A metal ion with 13 nuclei, in a field

An electron spin 1/2 has H = 300 Sᶻ + Σ A S·I (model values, MHz) with 1 × ⁵¹V (I = 7/2, A = 15), 4 × ¹⁹F (I = 1/2, A = 8), 6 × ¹H (I = 1/2, A = 1) and 2 × ¹⁴N (I = 1, A = −5). Bound the lowest energy E at M = Sᶻ + Σ Iᶻ = −8, 0 and 5.

Bounds are rounded outwards (lower ones down, upper ones up), and the pieces' minima and the coefficients in Hψ/ψ are rounded down. Gains and percentages come from the printed bounds.

A star of bonds has no sign problem, so by Perron–Frobenius each group's total spin K is maximal in the lowest state, K = (7/2, 2, 3, 2). Give each a piece A S·K + βSᶻ − μm, with m = Sᶻ + Kᶻ. These sum to H − μM if Σβ = 300 + 3μ, and then E ≥ μM + the sum of their minima. Their lower Breit–Rabi levels are −A/4 − μm − ½√(A²(K+½)² + 2Aβm + β²), or AK/2 ± β/2 − μm in the stretched states m = ±(K+½). With μ = 0, β = (200, 87, 13, 0) gives E ≥ −127.847 − 52.143 − 8.097 − 5.000 = −193.087 at every M.

Barta's bound is E ≥ min Hψ/ψ for any ψ > 0, with the off-diagonal elements made negative. View a group as 2K qubits with n up, and take ψ = Π zⁿ. To the diagonal energy, flip-flops add −Σ|A|z(2K − n)/2 with the electron up, and −Σ|A|n/(2z) with it down.

M = −8. The basis state Sᶻ = −1/2, Kᶻ = (−1/2, −2, −3, −2) gives E ≤ −(300 − 15×1/2 − 8×2 − 1×3 + 5×2)/2 = −141.75. With μ = −8 the minima are:
  A = 15, β = 272.4, at m = −2: −3.75 − 16 − ½√(60² − 16344 + 272.4²) ≥ −143.704
  A = 8, β = 24, at m = −5/2 (stretched): 8 − 12 − 20 ≥ −24.000
  A = 1, β = −4.8, at m = −7/2 (stretched): 1.5 + 2.4 − 28 ≥ −24.100
  A = −5, β = −15.6, at m = −5/2 (stretched): −5 + 7.8 − 20 ≥ −17.200
So E ≥ −143.704 − 24.000 − 24.100 − 17.200 + 64 = −145.004. With z = (4.7, 0.785, 0.0582, 0.216), Hψ/ψ is at least:
  electron up, Σn = 2: −142.395 + 42.75n₁ + 7.14n₂ + 0.529n₃ − 1.96n₄, least at (0, 0, 0, 2): −146.315
  electron down, Σn = 3: −119.25 − 9.096n₁ − 9.096n₂ − 9.092n₃ − 9.075n₄, least at (3, 0, 0, 0): −146.538
So E ≥ −146.538 by Barta. Diagonalizing 30 states certifies [−144.9796, −144.9795], with ⟨Kᶻ⟩ ≈ (−0.56, −1.96, −3.00, −2.00).

M = 0. The basis state Sᶻ = −1/2, Kᶻ = (7/2, 2, −3, −2) gives E ≤ −(300 + 15×7/2 + 8×2 − 1×3 + 5×2)/2 = −187.75. With μ = −3 the minima are:
  A = 15, β = 209, at m = 3: −3.75 + 9 − ½√(60² + 18810 + 209²) ≥ −123.291
  A = 8, β = 89, at m = 3/2: −2 + 4.5 − ½√(20² + 2136 + 89²) ≥ −48.630
  A = 1, β = 1, at m = −7/2 (stretched): 1.5 − 0.5 − 10.5 ≥ −9.500
  A = −5, β = −8, at m = −5/2 (stretched): −5 + 4 − 7.5 ≥ −8.500
So E ≥ −123.291 − 48.630 − 9.500 − 8.500 = −189.921. With z = (4.6, 4.6, 1, 1), Hψ/ψ is at least:
  electron up, Σn = 10: −208.85 + 42n₁ + 22.4n₂ + n₃, least at (0, 0, 6, 4): −202.85
  electron down, Σn = 11: −119.25 − 9.131n₁ − 4.87n₂ − n₃, least at (7, 4, 0, 0): −202.647
So E ≥ −202.85 by Barta. Diagonalizing 290 states certifies [−188.99928, −188.99927], with ⟨Kᶻ⟩ ≈ (3.50, 2.00, −3.00, −2.00).

M = 5. The basis state Sᶻ = −1/2, Kᶻ = (7/2, 2, 2, −2) gives E ≤ −(300 + 15×7/2 + 8×2 + 1×2 + 5×2)/2 = −190.25. With μ = −0.47 the minima are:
  A = 15, β = 195.59, at m = 3: −3.75 + 1.41 − ½√(60² + 17603.1 + 195.59²) ≥ −124.261
  A = 8, β = 85, at m = 3/2: −2 + 0.705 − ½√(20² + 2040 + 85²) ≥ −50.451
  A = 1, β = 20, at m = 3/2: −0.25 + 0.705 − ½√(3.5² + 60 + 20²) ≥ −10.411
  A = −5, β = −2, at m = −5/2 (stretched): −5 + 1 − 1.175 ≥ −5.175
So E ≥ −124.261 − 50.451 − 10.411 − 5.175 − 2.35 = −192.648. With z = (7.43, 14.8, 125, 1), Hψ/ψ is at least:
  electron up, Σn = 15: −892.625 + 63.225n₁ + 63.2n₂ + 63n₃, least at (1, 4, 6, 4): −198.6
  electron down, Σn = 16: −119.25 − 8.51n₁ − 4.271n₂ − 0.504n₃, least at (7, 4, 5, 0): −198.424
So E ≥ −198.6 by Barta. Diagonalizing 130 states certifies [−191.48922, −191.48921], with ⟨Kᶻ⟩ ≈ (3.50, 2.00, 2.00, −2.00).

Each bound's distance from the upper end of E's enclosure, relative to that end's gain below the basis state. The last two bounds optimize a log ψ that is quadratic in the n's:
M | gain | pieces | Barta | quadratic, lower | quadratic, upper
−8 | 3.2295 | 0.76% | 48% | −144.9796 (<0.01%) | −144.9795 (<0.01%)
0 | 1.24927 | 74% | 1109% | −189.081 (6.5%) | −188.99926 (<0.01%)
5 | 1.23921 | 94% | 574% | −191.566 (6.2%) | −191.48920 (<0.01%)